Free energy of a spin-3/2 Heisenberg cluster on a Möbius ladder of 3 rungs

Quantum spins a, b, c, d, e, f of size 3/2 have H = ΣJ S·S′ = a·b + c·d + e·f − 2 (a·d + a·f + b·c + b·e + c·f + d·e). With ħ and Boltzmann's constant 1, bound F = −T ln Z at T = 8.

Bounds are rounded outwards (lower ones down, upper ones up), and the gaps between them come from the printed numbers.

There are 4⁶ = 4096 states. With X = S(S + 1) = 15/4, the means mₙ of Hⁿ over them are m₁ = 0, m₂ = ΣJ²XX′/3 = (3×(15/4)² + 6×4×(15/4)²)/3 = 2025/16 and, with no triangles, m₃ = −ΣJ³XX′/6 = −(3×(15/4)² − 6×8×(15/4)²)/6 = 3375/32. Exact integer traces give the next ones as 9450945/256, 25638525/256, 59182582905/4096.

Adding angular momenta, a·b ≥ −15/4, −2 d·(a + e) ≥ −9, −2 f·(a + c) ≥ −9, −2 b·(c + e) ≥ −9, c·d ≥ −15/4 and e·f ≥ −15/4, so H ≥ −153/4. Likewise a·b ≤ 9/4, −2 d·(a + e) ≤ 12, −2 f·(a + c) ≤ 12, −2 b·(c + e) ≤ 12, c·d ≤ 9/4 and e·f ≤ 9/4, so H ≤ 171/4.

Z/4096 is the mean over the spectrum of φ(x) = exp(−(1/8)x), whose derivatives alternate in sign. A Gauss, Radau or Lobatto rule replaces the spectrum by a few weighted nodes with the same first K moments. It fixes none, one or both of those two ends as nodes, and the others are the roots of an orthogonal polynomial. By Hermite's remainder it overestimates Z if it has a node at −153/4, and otherwise underestimates it.
K = 2: Radau gives (25/314) φ(−153/4) + (289/314) φ(225/68) ≈ 9.495 + 0.609, so F ≥ −85.046.
   Radau gives (361/386) φ(−225/76) + (25/386) φ(171/4) ≈ 1.354 + 0.0003, so F ≤ −68.968.
K = 3: Lobatto gives 0.044734 φ(−153/4) + 0.9219 φ(275/894) + 0.03339 φ(171/4) ≈ 5.3347 + 0.8871 + 0.0002, so F ≥ −81.167.
   Gauss, from the roots of 48x² − 40x − 6075, gives 0.51851 φ((5 − 5√730)/12) + 0.48149 φ((5 + 5√730)/12) ≈ 2.0104 + 0.1119, so F ≤ −72.562.
K = 4: Radau, from the roots of 291920x² − 1585088x − 32506275, gives 0.0097532 φ(−153/4) + 0.6014 φ(−8.181) + 0.38887 φ(13.61) ≈ 1.163 + 1.672 + 0.071, so F ≥ −75.077.
   Radau, from the roots of 355280x² + 1203616x − 40525275, gives 0.432135 φ(−12.5075) + 0.5611405 φ(9.11975) + 0.006724746 φ(171/4) ≈ 2.064 + 0.179 + 3×10⁻⁵, so F ≤ −73.004.
K = 5: Lobatto, from the roots of x² − 1.09170x − 112.688, gives 0.005550 φ(−153/4) + 0.518247 φ(−10.0836) + 0.47252 φ(11.175) + 0.003686 φ(171/4) ≈ 0.6619 + 1.8279 + 0.1169 + 2×10⁻⁵, so F ≥ −74.207.
   Gauss, from the roots of x³ − 2.6926x² − 289.45x + 235.31, gives 0.24369 φ(−16.142) + 0.56336 φ(0.8087) + 0.19295 φ(18.03) ≈ 1.8329 + 0.5092 + 0.0203, so F ≤ −73.419.
K = 6: Radau, from the roots of x³ − 7.4527x² − 263.61x + 765.36, gives 0.00129240 φ(−153/4) + 0.305126 φ(−14.452) + 0.538436 φ(2.7673) + 0.155146 φ(19.137) ≈ 0.154 + 1.858 + 0.381 + 0.014, so F ≥ −73.570.
   Radau, from the roots of x³ + 1.9173x² − 273.83x − 290.52, gives 0.20512 φ(−17.011) + 0.54454 φ(−1.0574) + 0.2495 φ(16.15) + 0.0008273 φ(171/4) ≈ 1.7198 + 0.6215 + 0.0331 + 4×10⁻⁶, so F ≤ −73.460.

Twenty traces took 19 s. Gaps are relative to −T ln 4096 − F, which is 6.95 at the last row's midpoint, and K = 11 is skipped.
K | F ≥ | F ≤ | gap
6 | −73.570 | −73.460 | 1.6%
7 | −73.518 | −73.486 | 0.46%
8 | −73.4913 | −73.4878 | 0.050%
9 | −73.48956 | −73.48876 | 0.012%
10 | −73.488887 | −73.488817 | 0.0010%
12 | −73.4888394 | −73.4888382 | 1.7×10⁻⁵%
For the lower bound at K = 6, the floor −23.37 from a certified diagonalization gives −73.511.

The susceptibility has χT = tr M²e^(−H/T)/Z, with M = ΣSᶻ. The same rules bound that trace, on the spectrum weighted by M², and it is divided by the opposite bound on Z. The mean of M² over all states is ΣX/3 = 15/2, that of M²H is (2/9)ΣJXX′ = −225/8, and higher powers of H give 29025/32, −955575/128, 126556875/512, −5137147845/2048. With K = 12:
T | F ≥ | F ≤ | χT ≥ | χT ≤
32 | −268.116 | −268.115 | 8.346 | 8.347
16 | −136.868 | −136.867 | 9.092 | 9.093
8 | −73.489 | −73.488 | 10.194 | 10.195
4 | −44.497 | −44.495 | 11.196 | 11.201
2 | −32.22 | −31.86 | 9.40 | 11.96